A conformal image of the disc, of degree 6

The region is the image of |z| < 1 under f = z + z²/2 + z³/3 + z⁴/4 + z⁵/5 + z⁶/18. Bound the lowest eigenvalue λ of the continuum −∇² with a hard wall.

Bounds are rounded outwards (lower ones down, upper ones up). Gaps and percentages come from the printed bounds.

Here f′ = 1 + z + z² + z³ + z⁴ + z⁵/3. As (1 − z)f′ = 1 − 2z⁵/3 − z⁶/3 has a positive real part, f is close-to-convex and so one-to-one (Kaplan). Pulled back to the disc, with z = r exp(iθ), the problem is −∇²ψ = λ|f′|²ψ. The area is π(1 + 1/2 + 1/3 + 1/4 + 1/5 + 1/54) ≤ 2.30186π, so with j = 2.4048255…, Faber–Krahn gives λ ≥ j²/2.30186 ≥ 2.512. The trial state 1 − r² gives λ ≤ 1/(1/6 + 1/24 + 1/60 + 1/120 + 1/210 + 1/3024) ≤ 4.195. The torsion function solves −∇²w₁ = |f′|² term by term:

source | term of w₁ | ∫source×w₁/π
1 | (1 − r²)/4 | 79/378
r² | (1 − r⁴)/16 | 0.07469
r⁴ | (1 − r⁶)/36 | 0.03903
r⁶ | (1 − r⁸)/64 | 0.02414
r⁸ | (1 − r¹⁰)/100 | 0.01646
r¹⁰/9 | (1 − r¹²)/1296 | 0.00133
2r × cos θ | (r − r³)/4 × cos θ | 43/504
2r³ × cos θ | (r − r⁵)/12 × cos θ | 271/6048
2r⁵ × cos θ | (r − r⁷)/24 × cos θ | 0.02781
2r⁷ × cos θ | (r − r⁹)/40 × cos θ | 0.01900
2r⁹/3 × cos θ | (r − r¹¹)/180 × cos θ | 0.00461
2r² × cos 2θ | (r² − r⁴)/6 × cos 2θ | 11/378
2r⁴ × cos 2θ | (r² − r⁶)/16 × cos 2θ | 145/8064
2r⁶ × cos 2θ | (r² − r⁸)/30 × cos 2θ | 0.01224
2r⁸/3 × cos 2θ | (r² − r¹⁰)/144 × cos 2θ | 0.00296
2r³ × cos 3θ | (r³ − r⁵)/8 × cos 3θ | 23/2016
2r⁵ × cos 3θ | (r³ − r⁷)/20 × cos 3θ | 0.00772
2r⁷/3 × cos 3θ | (r³ − r⁹)/108 × cos 3θ | 0.00186
2r⁴ × cos 4θ | (r⁴ − r⁶)/10 × cos 4θ | 13/3150
2r⁶/3 × cos 4θ | (r⁴ − r⁸)/72 × cos 4θ | 0.00099
2r⁵/3 × cos 5θ | (r⁵ − r⁷)/36 × cos 5θ | 1/4536

The last column adds up to m₁ ≤ 0.63480. The disc with the same torsional rigidity πm₁ has a lower level (Kohler-Jobin), so λ ≥ j²/√(8m₁) ≥ 2.5662. Iterate −∇²wₙ₊₁ = |f′|²wₙ exactly, with mₙ = ∫|f′|²wₙ/π and m₀ = area/π. Then wₙ has the energy m₂ₙ₋₁/m₂ₙ, an upper bound, and the variance m₂ₙ₋₂/m₂ₙ − (m₂ₙ₋₁/m₂ₙ)². From below, Payne–Rayner's (∫ψ)² ≥ (4π/λ)∫ψ² gives λ²ⁿ⁺¹ ≥ 4/m₂ₙ, and Temple can use λ₂ ≥ 5.02, twice Faber–Krahn's bound (Krahn–Szegő).

n | m₂ₙ₋₁ | m₂ₙ | variance | Payne–Rayner | Temple | upper | Temple's gap/upper | time so far
1 | 0.63479412 | 0.23598139 | 2.518 | 2.5687 | 1.609 | 2.691 | 40% | 3 ms
2 | 0.090622702 | 0.034987111 | 0.036 | 2.5800 | 2.575 | 2.5902 | 0.59% | 20 ms
3 | 0.013520792 | 0.0052260883 | 0.001242 | 2.5821 | 2.58666 | 2.58718 | 0.020% | 80 ms

The best mixtures of the first two, three and four iterates put λ in [2.5804, 2.5876], [2.587038, 2.587058] and [2.587056, 2.587057]. Against the last upper bound, Faber–Krahn is 2.9% too low, and Kohler-Jobin 0.81%.